Deep tunnelling of CD₃ in 4-methylmorpholine

The CD₃ group of 4-methylmorpholine (SMILES CN1CCOCC1), in one puckered conformation, turns about its C–N bond. In cm⁻¹, on 2π-periodic functions,

H = −2.79 d²/dφ² + V, V = 1489(1 − cos 3φ)/2 + 3(1 − cos 6φ)/2.

V was fitted to MP2/def2-TZVP energies along a relaxed scan, and F = 2.79 comes from the reduced moment of inertia; the rounded numbers define H.

The ground state, of energy E₀, has period 2π/3. The lowest level whose state gains a phase exp(2πi/3) over that angle lies higher by δ. Bound δ without subtracting two energies. All claims are about this model, not about experiment.

Bounds on E₀, δ and the integrals M and R are rounded outwards (lower ones down, upper ones up), but the tabulated q± and ψ± to the nearest. Ratios, percentages and bounds on δ come from the printed numbers.

Put θ = 3φ, let ψ be the ground state, and write M = ∫ψ² dθ and R = ∫ψ⁻² dθ over one period. Write the other state as fψ, with f(θ + 2π) = exp(2πi/3)f(θ). Then δ = min 25.11∫ψ²|f′|²/∫ψ²|f|². Over any period f changes by √3|f|, so by Cauchy–Schwarz 3|f|² ≤ R∫ψ²|f′|², and δ ≥ 75.33/(MR). Since 4·3 < 1489, V rises all the way from θ = 0 to π, and ψ falls. Now try f = 1 + (exp(2πi/3) − 1)t, with t(θ) = R⁻¹∫₀^θ ψ⁻². It has |f|² = 1 − 3t(1 − t), and ψ²t ≤ θ/R up to π, so ∫ψ²|f|² ≥ M − 3π²/R and δ ≤ 75.33/(MR − 3π²).

A rough E₀ is enough. With c = cos θ, exp(3.74c) has local energy 396.2714 − 650.5886c + 348.2286c² ≥ 92.4, which is Barta's lower bound. The state cos^14(θ/2) has ⟨c⟩ = 14/15 and energy 25.11·14²/108 + 1489/30 + 3·29/(15·16) ≈ 45.57 + 49.63 + 0.36. So 92.4 ≤ E₀ ≤ 95.6.

Start at the barrier top with ψ = 1, ψ′ = 0, and follow ψ″ = qψ, q = (V − E₀)/25.11, into the well. By Sturm's comparison a larger q makes ψ larger. On 4 steps of 45°, use q₊ = (max V − 92.4)/25.11 or q₋ = (min V − 95.6)/25.11, with values of ψ± at each step's end:

θ | V | q₋ | q₊ | ψ₋ | ψ₊
180° to 135° | 1489.0 to 1272.4 | 46.87 | 55.62 | 108 | 175
135° to 90° | 1272.4 to 747.5 | 25.96 | 46.99 | 6930 | 39800
90° to 45° | 747.5 to 219.6 | 4.937 | 26.09 | 64600 | 2570000
45° to 0° | 219.6 to 0.0 | −3.807 | 5.064 | held | 2.44×10⁷

The first entries are cosh(6.846π/4) and cosh(7.458π/4). ψ₋ is held constant from the step on which it would turn down, since the true ψ keeps rising. Integrating exactly, M ≤ 2∫ψ₊² ≤ 2.43×10¹⁴ and R ≤ 2∫ψ₋⁻² ≤ 0.293, which already proves δ ≥ 1.05×10⁻¹² cm⁻¹. The table refines the steps, and its starred rows use 95.437 ≤ E₀ ≤ 95.438, from 15 plane waves and a Schur complement.

steps | M | R | δ | upper/lower | time
4 | [8.27×10⁹, 2.43×10¹⁴] | [0.268, 0.293] | [1.05×10⁻¹², 3.40×10⁻⁸] | 32000 | 1 ms
20 | [9.95×10¹¹, 7.97×10¹²] | [0.2682, 0.2697] | [3.50×10⁻¹¹, 2.83×10⁻¹⁰] | 8.1 | 2 ms
100 | [2.25×10¹², 3.64×10¹²] | [0.26843, 0.26890] | [7.69×10⁻¹¹, 1.25×10⁻¹⁰] | 1.63 | 7 ms
500 | [2.64×10¹², 3.11×10¹²] | [0.26848, 0.26883] | [9.01×10⁻¹¹, 1.07×10⁻¹⁰] | 1.19 | 40 ms
2500 | [2.73×10¹², 3.01×10¹²] | [0.26849, 0.26881] | [9.310×10⁻¹¹, 1.028×10⁻¹⁰] | 1.10 | 200 ms
2500* | [2.743×10¹², 2.788×10¹²] | [0.2687865, 0.2687928] | [1.005×10⁻¹⁰, 1.022×10⁻¹⁰] | 1.017 | 200 ms
20000* | [2.7629×10¹², 2.7686×10¹²] | [0.26878920, 0.26879006] | [1.0122×10⁻¹⁰, 1.0144×10⁻¹⁰] | 1.0022 | 1.4 s

At 2500 steps the rough E₀ accounts for 82% of ln(upper/lower). In the end E₀ is known to 0.001 cm⁻¹ and δ to 2.2×10⁻¹³, or 0.22% of itself; subtraction would need both levels to 15 digits (uncertified, it gives 1.0133×10⁻¹⁰). Half a tunnelling period of the CD₃ group in 4-methylmorpholine is about 0.16 s. Mathieu's deep-well formula 150.66·√(2/π)·s^(3/4)·exp(−4√s), with s = 1489/25.11 ≈ 59.2991 and the term 3(1 − cos 6φ)/2 ignored, gives 1.08×10⁻¹⁰, or 1.07 times the lower bound.

Gaps and ratios use the printed bounds unless stated. Intermediate decimals and uncertified values are each rounded from full precision. The final bounds are the row with 20000 steps, and the worked staircase is the first row.